TM gap above band 4 of a hexagonal photonic crystal of round rods, with plane group p31m

Light in the plane of an infinite crystal obeys −∇²E = (2πν)² εE, for the field perpendicular to the plane, where ν is 1 over the vacuum wavelength. The cell is spanned by two unit vectors 120° apart. With centres in fractional coordinates, ε = 12 in discs of radius 0.05 centred at (0, 0.45), (0.45, 0) and (0.55, 0.55); ε = 12 in a disc of radius 0.1 centred at (0, 0); and ε = 1 elsewhere. Bound max ν₄(k) and min ν₅(k) over the Brillouin zone.

Bounds, including that on |k|, are rounded outwards (lower ones down, upper ones up). So are the percentages that bound gap/midgap, which come from the printed bounds on ν.

Wave vectors are listed in the reciprocal basis, so exp(2πi G·r) is periodic for integers G = (h, j), and |G|² = (4/3)[h² + hj + j²]. The discs fill f = 3×π×0.05²/(√3/2) ≈ 0.02721 and π×0.1²/(√3/2) ≈ 0.03628 of the cell. So ε has mean 1.698 and Fourier coefficients 11 × Σ f F S, where F = 2J₁(x)/x at x = 2π|G| × radius, and S is the mean of exp(−2πi G·r) over the centres. These are the first few, with each entry calculated from unrounded values:

G | G² | x | F | S | coefficient
(1, 0) | 4/3 | 0.36, 0.73 | 0.984, 0.936 | −0.301, 1 | 0.285
(1, 1) | 4 | 0.63, 1.26 | 0.951, 0.815 | −0.364 − 0.402i, 1 | 0.222 − 0.114i
(2, 0) | 16/3 | 0.73, 1.45 | 0.936, 0.759 | 0.873, 1 | 0.547
(2, 1) | 28/3 | 0.96, 1.92 | 0.889, 0.605 | −0.243 + 0.363i, 1 | 0.177 + 0.096i
(3, 0) | 12 | 1.09, 2.18 | 0.859, 0.514 | −0.059, 1 | 0.190
(2, 2) | 16 | 1.26, 2.51 | 0.815, 0.393 | 0.642 + 0.075i, 1 | 0.314 + 0.018i
(3, 1) | 52/3 | 1.31, 2.62 | 0.801, 0.357 | −0.410 − 0.690i, 1 | 0.044 − 0.165i

Write [g] for a function's matrix in the kept plane waves. Ritz's method, with [ε], gives upper bounds. By Cauchy–Schwarz, multiplication by a positive g is at least the operator that is [1/g]⁻¹ on those waves and 0 on the rest. Apply that to g = c − ε, with a constant c > 12. The omitted waves then decouple and see ε = c. So replacing [ε] by c − [1/g]⁻¹ gives lower bounds, so long as each omitted wave has |k + G|² ≥ cν².

Symmetry and time reversal leave 1/12 of the zone, a triangle with corners Γ = (0, 0), M = (1/2, 0) and K = (1/3, 1/3). There |k| ≤ 0.6667, so c = (least omitted |G| − 0.6667)²/1.11², rounded down, serves up to ν = 1.11. Where a coarse search puts the edges:

waves | next G² | c | ν₄ at Γ | ν₅ at Γ | time
13 | 16/3 | 2.19 | ≤ 0.836, no lower bound | ≤ 1.068, no lower bound | 3 ms
43 | 52/3 | 9.92 | ≤ 0.799, no lower bound | ≤ 1.023, no lower bound | 5 ms
121 | 48 | 31.8 | [0.744, 0.780] | [0.955, 0.978] | 46 ms
349 | 388/3 | 93 | [0.7689, 0.7732] | [0.9701, 0.9739] | 0.7 s

With 349 waves, the symmetry points and corners have:

k | vacuum ν² | ν₄ | ν₅
Γ | 0, 4/3 (×6) | [0.768, 0.774] | [0.970, 0.974]
M | 1/3 (×2), 1 (×2), 7/3 (×4) | [0.738, 0.743] | [1.005, 1.011]
K | 4/9 (×3), 16/9 (×3) | [0.764, 0.769] | [1.027, 1.033]

The quadratic form is convex in k. So on a triangle, the top Ritz value in the centre's four lowest states is greatest at a corner, and bounds ν₄ from above. Five triangles give ν₄ ≤ 0.7897:

corners | its ν there
Γ, (1/8, 0), (1/12, 1/12) | 0.7848, 0.7702, 0.7701
(1/12, 1/12), (1/4, 0), (1/6, 1/6) | 0.7721, 0.7653, 0.7659
(1/8, 0), (1/4, 0), (1/12, 1/12) | 0.7698, 0.7606, 0.7735
(1/6, 1/6), M, K | 0.7742, 0.7686, 0.7897
(1/4, 0), M, (1/6, 1/6) | 0.7611, 0.7504, 0.7813

For ν₅, take the lower-bound form, replace it by its tangent in k at the centre, and add a large penalty, of rank four, on its own four lowest states there. The least eigenvalue is then at most ν₅², and concave in k, so it's least at a corner. Five triangles give ν₅ ≥ 0.9630:

corners | its ν there
Γ, (1/8, 0), (1/12, 1/12) | 0.9630, 0.9733, 0.9739
(1/12, 1/12), (1/4, 0), (1/6, 1/6) | 0.9724, 0.9818, 0.9885
(1/8, 0), (1/4, 0), (1/12, 1/12) | 0.9735, 0.9833, 0.9726
(1/6, 1/6), M, K | 0.9807, 0.9904, 1.0166
(1/4, 0), M, (1/6, 1/6) | 0.9832, 0.9967, 0.9798

Now bisect the worst cell repeatedly, each half keeping its parent's bound if that is better.

triangles | max ν₄ ≤ | min ν₅ ≥ | gap/midgap ≥ | time
1 + 1 | 0.8693 | 0.8895 | 2.2% | 0.3 s
5 + 5 | 0.7897 | 0.9630 | 19.7% | 1.6 s
20 + 20 | 0.7733 | 0.9701 | 22.5% | 6.5 s

So 0.7733 < ν < 0.9701 has no TM mode. Conversely ν₄ ≥ 0.7689 at Γ and ν₅ ≤ 0.9739 there too, which encloses both edges and limits the ratio to 23.6%. Before rounding, the cutoff's uncertainty in those two levels makes up nearly all of the enclosures' combined width. Those two Ritz states hold 70% and 57% of their electric energy where ε = 12.

TE modes fill this gap: band 3 runs from below 0.642 at K to above 0.992 at Γ.

With 151 waves and other sizes:

radius | max ν₄ | min ν₅
0.035, 0.085 | [0.864, 0.923] | [1.042, 1.067]
0.045, 0.095 | [0.778, 0.821] | [0.981, 1.008]
0.055, 0.105 | [0.707, 0.737] | [0.916, 0.944]
0.065, 0.115 | [0.647, 0.674] | [0.855, 0.882]

Raising ε anywhere lowers every frequency, so 0.821 < ν < 0.916 stays free of TM modes even if each radius errs independently by up to 0.005.